Certifying the spin gap of a C₁₂H₈ anion with two squares and one octagon in the Pariser–Parr–Pople model

The neutral parent is C₁₂H₈, with the SMILES C1=CC2=CC=C3C=CC3=CC=C12. Its 12 carbons, numbered in that order, have one π orbital each, and the 14 bonds are 1–2–…–12, 1–12, 3–12 and 6–9. The Hamiltonian is H = −t Σ hᵢⱼ + U Σ nᵢ↑nᵢ↓ + Σ Vᵢⱼ(nᵢ − 1)(nⱼ − 1), where hᵢⱼ = Σσ (c†ᵢσ cⱼσ + h.c.) hops along a bond. Here t = 2.4 eV and U = 8 eV. The geometry is idealized as flat, with bonds of 1.4 Å and regular rings. The last sum has each pair of atoms once. At r Å apart, Vᵢⱼ is the screened form U/(2√(1 + 0.6117r²)) rounded to 0.01 eV, which at the shortest distances gives 2.70 eV at 1.40 Å, 2.17 eV at 1.98 Å and 1.77 eV at 2.59 Å.

For 13 π electrons in this finite lattice model, E(S) is the lowest energy with total spin S. Which spin lies lowest, and by how much?

Bounds are rounded outwards (lower ones down, upper ones up). Gaps and ratios come from the rounded numbers.

The Hückel levels are ±5.794, ±5.208, ±3.555, ±2.400, ±0.994 and ±0.747 eV, so 13 free electrons leave an open shell, with one in the orbital at 0.747 eV. Atom by atom, the frontier orbital is (0.38, −0.38, −0.26, 0.20, 0.20, −0.26, −0.38, 0.38, 0.26, −0.20, −0.20, 0.26) at 0.747 eV. The table has the first four of the six possible spins.

S | multiplets | free electrons | E(S) ≤ (Lanczos vector)
1/2 | 339,768 | −36.65 | −17.637
3/2 | 283,140 | −34.91 | −16.555
5/2 | 94,380 | −31.51 | −14.496
7/2 | 13,728 | −25.56 | −10.671

The trial states suggest Δ = E(3/2) − E(1/2) ≈ 1.082 eV, but a positive lower bound on Δ needs a lower bound on E(3/2) above −17.637 eV. We minimize ⟨H⟩ over moments for which ⟨A†B⟩ is a positive semidefinite matrix, and verify the dual solution in interval arithmetic. The sector enters as ⟨A†Z⟩ = 0 for Z = Σnᵢ − 13 and the total Sᶻ − S and S⁺, which annihilate a multiplet's top state. Moments are averaged over the four permutations of the atoms that preserve H. Rung 0 draws A and B from 1, cᵢσ, nᵢ, nᵢ↑nᵢ↓, cᵢ↑cᵢ↓ and the spins Sᵢ, and each later rung adds a family, all together with adjoints, spin-rotated images and i ↔ j.

rung | added | moments | seconds | E(1/2) ≥ | E(3/2) ≥ | Δ ≥ | Δ ≤
0 | – | 255 and 255 | 0.6 | −29.405 | −27.678 | −10.041 | 12.850
1 | nᵢ↓cᵢ↑ on the 12 atoms | 363 and 363 | 0.7 | −21.612 | −20.352 | −2.715 | 5.057
2 | c†ᵢσ cⱼσ′ and cᵢσ cⱼσ′ on the 14 bonds | 1121 and 1121 | 8.2 | −20.647 | −19.231 | −1.594 | 4.092
3 | Sᶻᵢcⱼ↑ + S⁻ᵢcⱼ↓ on the 14 bonds | 1561 and 1561 | 12 | −19.490 | −18.273 | −0.636 | 2.935
4 | nᵢcⱼ↑ on the 14 bonds | 2301 and 2301 | 30 | −19.223 | −18.017 | −0.380 | 2.668
5 | c†ⱼ↓cᵢ↑cᵢ↓ on the 14 bonds | 3313 and 3313 | 60 | −19.081 | −17.874 | −0.237 | 2.526

No rung proves Δ > 0: the last leaves 1.319 eV between the bounds on E(3/2), which is 1.2 times the expected gap. The differences of each rung's two lower bounds, 1.260, 1.416, 1.217, 1.206 and 1.207 eV from rung 1 on, are only estimates. At rung 3, a rotation-invariant mixture with only ⟨S²⟩ ≥ 15/4 has 711 moments and gives E(3/2) ≥ −19.574 eV, a loss of 1.301 eV. Keeping Sᶻ = 3/2 but dropping the condition on S⁺ gives −18.274 eV, a loss of 0.001 eV.

Some uncertified moments at rung 5, beside the symmetry-averaged trial states', are:

moment | S = 1/2, optimum | S = 1/2, trial | S = 3/2, optimum | S = 3/2, trial
⟨Sᶻ₁⟩ | 0.062 | 0.083 | 0.179 | 0.197
⟨Sᶻ₃⟩ | 0.043 | 0.033 | 0.120 | 0.130
⟨Sᶻ₄⟩ | 0.021 | 0.009 | 0.076 | 0.048
⟨h₁₂⟩ | 1.094 | 1.083 | 0.943 | 0.878
⟨h₁,₁₂⟩ | 0.903 | 0.969 | 0.908 | 0.996
⟨h₃₄⟩ | 1.162 | 1.269 | 1.028 | 1.001
⟨h₃,₁₂⟩ | 0.684 | 0.491 | 0.739 | 0.636
⟨h₄₅⟩ | 1.157 | 1.060 | 1.204 | 1.288
electrons per orbital at −0.994 | 1.795 | 1.846 | 1.591 | 1.908
electrons per orbital at −0.747 | 1.716 | 1.835 | 1.309 | 1.055
electrons per orbital at 0.747 | 0.798 | 1.038 | 0.969 | 0.974
electrons per orbital at 0.994 | 0.560 | 0.202 | 0.870 | 1.005
electrons per orbital at 2.400 | 0.163 | 0.137 | 0.305 | 0.151

For the plain Hubbard model on the same graph, in units of t, the first rungs give these lower bounds on Δ.

model | E(1/2) ≤ | E(3/2) ≤ | difference | rung 1 | rung 2 | rung 3 | rung 4
Hubbard, U = 1t | −11.970 | −11.401 | 0.569 | 0.266 | 0.270 | 0.400 | 0.419
Hubbard, U = 2t | −9.069 | −8.608 | 0.461 | −0.336 | −0.310 | 0.037 | 0.068
Hubbard, U = 4t | −4.377 | −4.034 | 0.343 | −1.285 | −1.135 | −0.522 | −0.466